Lehmann's bounds on four ³A′ levels of BeH₂⁴⁺ (triangle with sides R and 3R/2 at 120°, R = 1.25 bohr)

Two electrons move in the continuum around fixed nuclei: Be is a distance R from H(1) and H(2) is 3R/2 from it, at an angle of 120°, where R = 1.25. In atomic units Ĥ = h₁ + h₂ + 1/r₁₂, with h = −∇²/2 − 4/r_Be − 1/r_H(1) − 1/r_H(2). Energies omit the nuclear repulsion, 4/1.25 + 1/1.875 + 4/2.724 ≈ 5.202. The point group is Cs, with Be at (0.63, 0, 0), H(1) at (−0.50, −0.53, 0) and H(2) at (−2.04, 0.53, 0). In the sector ³A′ (totally symmetric), the levels are E₀ ≤ E₁ ≤ …, with each multiplet counted once. Enclose the lowest few together.

Energy bounds are rounded outwards (lower ones and ρ down, upper ones up), and certified gaps are rounded up. Heights above E₀ and their percentages come from the printed bounds.

The states of h below −1.29 are counted by the eigenvalues above 1 of its Birman–Schwinger kernel. Expanding that in 1518 Sturmians, with a bound on the rest, shows that eigenvalue number 16 is at most 0.97, so there are only 15: 11×a′ + 4×a″. Gaussian orbitals |i⟩ approximate those, and 11×a′ + 4×a″ more allow for correlation. Bounds on their residuals prove h ≥ Σ eᵢ|i⟩⟨i| − 1.29(1 − P), where P projects on all 30. These are the main ones used below, with their radius about the centre of charge, their mean inverse distance from each kind of centre (which shows where they sit) and their e:

orbital | √⟨r²⟩ | ⟨1/r_Be⟩ | ⟨1/r_H(1)⟩ | ⟨1/r_H(2)⟩ | e
1a′ | 0.757 | 4.00 | 0.81 | 0.37 | −9.174
2a′ | 1.08 | 1.02 | 1.50 | 0.52 | −3.757
3a′ | 1.35 | 1.02 | 0.72 | 0.42 | −3.063
4a′ | 1.8 | 1.05 | 0.52 | 0.31 | −2.792
5a′ | 2.1 | 0.57 | 0.62 | 1.13 | −2.324
6a′ | 2.0 | 0.63 | 0.77 | 0.49 | −1.951
7a′ | 2.5 | 0.53 | 0.61 | 0.35 | −1.739
8a′ | 2.3 | 0.53 | 0.50 | 0.36 | −1.662

Without repulsion a configuration has its bare energy, the sum of its e. A state with an electron outside P is only known to lie above −9.174 − 1.29 = −10.464, a ceiling on every bound from these orbitals. Bazley's projection restores part of the repulsion: by Cauchy–Schwarz, 1/r₁₂ is at least the operator that is (Q r₁₂ Q)⁻¹ on a set Q of configurations and 0 elsewhere, so that replacement lowers every level.

Alone in Q, a configuration is lifted by 1/⟨r₁₂⟩, which is less than its true ⟨1/r₁₂⟩, while the others stay at their bare energies. The lowest few are:

sector | configuration | bare | ⟨r₁₂⟩ | bare + 1/⟨r₁₂⟩ | ⟨1/r₁₂⟩
³A′ | 1a′ 2a′ | −9.174 − 3.757 = −12.931 | 1.360 | −12.20 | 0.864
³A′ | 1a′ 3a′ | −9.174 − 3.063 = −12.237 | 1.316 | −11.48 | 0.922
³A′ | 1a′ 4a′ | −9.174 − 2.792 = −11.966 | 1.421 | −11.26 | 0.842
³A′ | 1a′ 5a′ | −9.174 − 2.324 = −11.498 | 2.445 | −11.09 | 0.510
³A′ | 1a′ 6a′ | −9.174 − 1.951 = −11.125 | 2.038 | −10.63 | 0.605
³A′ | 1a′ 7a′ | −9.174 − 1.739 = −10.913 | 2.393 | −10.50 | 0.506
³A′ | 1a′ 8a′ | −9.174 − 1.662 = −10.836 | 2.223 | −10.39 | 0.524

That projection supplies a ρ ≤ Eₙ. Take the lowest n Ritz functions ψ of K correlated Gaussians, with upper bounds λ and residuals r = (Ĥ − λ)ψ. If their matrix of (Ĥ − x)(Ĥ − ρ) has k negative eigenvalues, then at least k levels lie between x and ρ, so Eₙ₋ₖ > x. That is Lehmann's bound. Even with half its kinetic energy, h is certified to stay above −18.5. So with T the electrons' kinetic energy and any s > 0, Ĥ + c ≥ (T + s)/2 for c = 37 + s/2. Dividing the product by Ĥ + c gives a weighted bound, in which (ρ + c)μ takes the place of ‖r‖² when x is near λ, for a certified μ ≥ 2⟨r|(T + s)⁻¹|r⟩. For comparison, "one by one" estimates the gap from applying that to single functions from the top down, each taking as its ρ the better of the result for the level above and Bazley's bound on it.

³A′ has 22·21/2 (a′⊗a′) + 8·7/2 (a″⊗a″) = 259 configurations. With Q made from the lowest orbitals:

orbitals | size of Q | E₀ ≥ | E₁ ≥ | E₂ ≥ | E₃ ≥ | E₄ ≥
2 | 1 | −12.237 | −12.196 | −11.966 | −11.498 | −11.125
3 | 3 | −12.196 | −11.966 | −11.498 | −11.475 | −11.125
6 | 10 | −12.178 | −11.472 | −11.252 | −11.125 | −11.049
9 | 22 | −12.168 | −11.466 | −11.250 | −11.049 | −10.836
15 | 61 | −12.163 | −11.449 | −11.230 | −11.033 | −10.614
22 | 135 | −12.146 | −11.427 | −11.210 | −11.018 | −10.586
30 | 259 | −12.120 | −11.404 | −11.179 | −10.999 | −10.576

Take n = 4, ρ = −10.576, s = 10 and c = 42. In brackets is each Ritz value's gap to its weighted lower bound, with both rounded outwards:

K | λ₀ | λ₁ | λ₂ | λ₃ | seconds
8 | −11.744 (27.745) | −11.014 (20.753) | −10.838 (17.423) | −10.624 (11.381) | 0.6
16 | −11.979 (10.783) | −11.268 (7.533) | −11.058 (6.780) | −10.872 (4.785) | 1.1
32 | −12.088 (3.764) | −11.362 (2.156) | −11.151 (1.799) | −10.944 (1.536) | 2.5
64 | −12.107 (0.164) | −11.387 (0.445) | −11.167 (0.545) | −10.983 (0.527) | 5.4
128 | −12.1110 (0.0266) | −11.393 (0.069) | −11.1709 (0.0646) | −10.988 (0.141) | 13
256 | −12.1115 (0.0048) | −11.393 (0.016) | −11.1713 (0.0112) | −10.9893 (0.0295) | 45

At K = 256, the certified gaps compare with the estimates from the matrix's diagonal alone:

level | ‖r‖²/(ρ − λ) | unweighted gap | μ(ρ + c)/(ρ − λ) | weighted gap | one by one
E₀ | 3.74/1.5355 ≈ 2.4 | 7.8 | 0.000232·31.424/1.5355 ≈ 0.0047 | 0.0048 | 0.010
E₁ | 3.69/0.817 ≈ 4.5 | 6.0 | 0.000387·31.424/0.817 ≈ 0.015 | 0.016 | 0.056
E₂ | 3.67/0.5953 ≈ 6.2 | 4.8 | 0.000208·31.424/0.5953 ≈ 0.011 | 0.0112 | 0.037
E₃ | 3.63/0.4133 ≈ 8.8 | 3.6 | 0.000387·31.424/0.4133 ≈ 0.029 | 0.0295 | 0.029

Unweighted, λ − ‖r‖²/(ρ − λ) is lower for the top function (about −19.79) than for the first (−14.51), and counting down from ρ gives the lowest bound to E₀.

level | leading configurations (uncertified) | best enclosure | height above E₀
E₀ | 1a′ 2a′ 97% | [−12.1163, −12.1115] | —
E₁ | 1a′ 3a′ 90% | [−11.404, −11.393] (Bazley's) | [0.7075, 0.7233] (±1.1%)
E₂ | 1a′ 4a′ 95% | [−11.179, −11.1713] (Bazley's) | [0.9325, 0.9450] (±0.67%)
E₃ | 1a′ 5a′ 90% | [−10.999, −10.9893] (Bazley's) | [1.1125, 1.1270] (±0.65%)